Completing the square for LiH₄⁶⁺ as a centred square

Nucleus 1 (charge 3) is at (0,0,0); nuclei 2–5 (charge 1) are at height z = 0, 1.2 from the z axis, at azimuths 0°, 90°, 180° and 270°. They are held fixed. An electron in ℝ³, at distances r₁, …, r₅ from them, has H = −½Δ − 3/r₁ − 1/r₂ − 1/r₃ − 1/r₄ − 1/r₅ in atomic units. We bound its ground energy E from below by an inequality that holds point by point.

Bounds are rounded outwards (lower ones down, upper ones up). Gaps, and the percentages of them closed, come from the printed numbers.

For any real vector field F, ‖∇ψ + Fψ‖² ≥ 0 shows that E is at least the infimum of W = V + ½div F − ½|F|², V being H's potential. With unit vectors uᵢ pointing away from the nuclei, div uᵢ = 2/rᵢ. So F = 3u₁ + u₂ + u₃ + u₄ + u₅ cancels V exactly, but reaches |F| = 7 far away and proves only E ≥ −24.5.

The point group D₄h makes the sites within {2–5} equivalent. The distances are
site | to 1 | to 2 | to 3 | to 4 | to 5
1 | 0 | 1.2 | 1.2 | 1.2 | 1.2
2 | 1.2 | 0 | 1.70 | 2.4 | 1.70

Keep those cusps but let F = Σ fᵢuᵢ weaken with tᵢ = rᵢ/(rᵢ + 1.2). Then V + ½div F = Σ [(fᵢ − Zᵢ)/rᵢ + ½uᵢ·∇fᵢ], Zᵢ being the charges. Tuning the coefficients, and then searching among round ones nearby, gives
f₁ = 3 − 1.6t₁ + 3.1t₁² + 4.4t₁(t₂+t₃+t₄+t₅),
f₂ = 1 − 3t₂ − 5.3t₂² + 2.5t₂t₁ + 0.6t₂(t₃+t₅) − t₂t₄,
and the others by symmetry. Far away every t is 1, so Σ fᵢ = 22.1 + 4×(−4.6) = 3.7 and W = −6.845. At some nearer points, in floating point, with W from the two rounded columns before it:
point | all tᵢ | all fᵢ | V + ½div F | ½F² | W
midway 1–2 | 0.33 0.33 0.53 0.60 0.53 | 5.73 −0.30 −1.60 −2.03 −1.60 | −4.047 | 3.293 | −7.340
midway 2–3 | 0.41 0.41 0.41 0.61 0.61 | 6.61 −0.72 −0.72 −2.07 −2.07 | −3.740 | 4.239 | −7.979
1.2 beyond 2, seen from the centroid | 0.67 0.50 0.69 0.75 0.69 | 11.03 −0.95 −2.41 −2.73 −2.41 | −1.902 | 4.597 | −6.499
At a nucleus W stays finite, but can depend on the direction of approach: −7.96 at 1 and −6.24 ± 1.36 at 2. The lowest value that a search finds is −7.986, at the distances 0.97, 0.86, 2.0, 2.0, 0.86 from the nuclei. Points prove nothing between them, so interval arithmetic covers space, up to symmetry, with about 300000 boxes, and proves W ≥ −7.99 in all of them and beyond. Hence E ≥ −7.99.

W is concave in the coefficients, so tuning them is a convex problem. The proved floors below come from unrounded coefficients, tuned with a penalty on their size and a margin far away to spare boxes; the last column is the optimum without those, on sample points and uncertified. If ten million boxes give no proof, the penalty is raised, and the table counts only the last try. Gaps are measured from the top of −7.840 ≤ E ≤ −7.825, which 20 Sturmian shells give in 1.5 s.
terms in fᵢ | coefficients | E ≥ | gap/(−E) | boxes | time | optimum
tᵢ | 2 | −9.62 | 23% | 2000 | 1.4 s | −9.60
up to tᵢ² | 4 | −9.01 | 15% | 3000 | 0.5 s | −8.96
up to tᵢ⁴ | 8 | −8.07 | 3.1% | 6000000 | 12 s | −8.02
up to tᵢ², tᵢtⱼ | 8 | −7.907 | 1.0% | 1000000 | 8.3 s | −7.903
up to tᵢ³, tᵢtⱼ | 10 | −7.907 | 1.0% | 1000000 | 6.7 s | −7.894
up to tᵢ⁴, tᵢtⱼ, tᵢ²tⱼ, tᵢtⱼ² | 20 | −7.848 | 0.29% | 4000000 | 23 s | −7.839
Row 5's own tuning proved only −7.94, so it shows the floor of an earlier field in its family.

From the optimum −8.96, two more powers of tᵢ close 83% of the gap, and the products tᵢtⱼ instead close 93%. In the second row, 52% of the optimum's Lagrange multipliers sit within 0.06 of {2–5}, where W swings over −6.53 ± 2.43 with the direction. With the products that swing is ± 0.04. Leaving out one product and its symmetric partners lowers the optimum −7.903 to −8.066 for t₁t₂ (1.2 apart) and −7.965 for t₂t₃ (1.70 apart), but widens the fourth row's optimal gap by under a fifth for t₂t₄ (2.4 apart).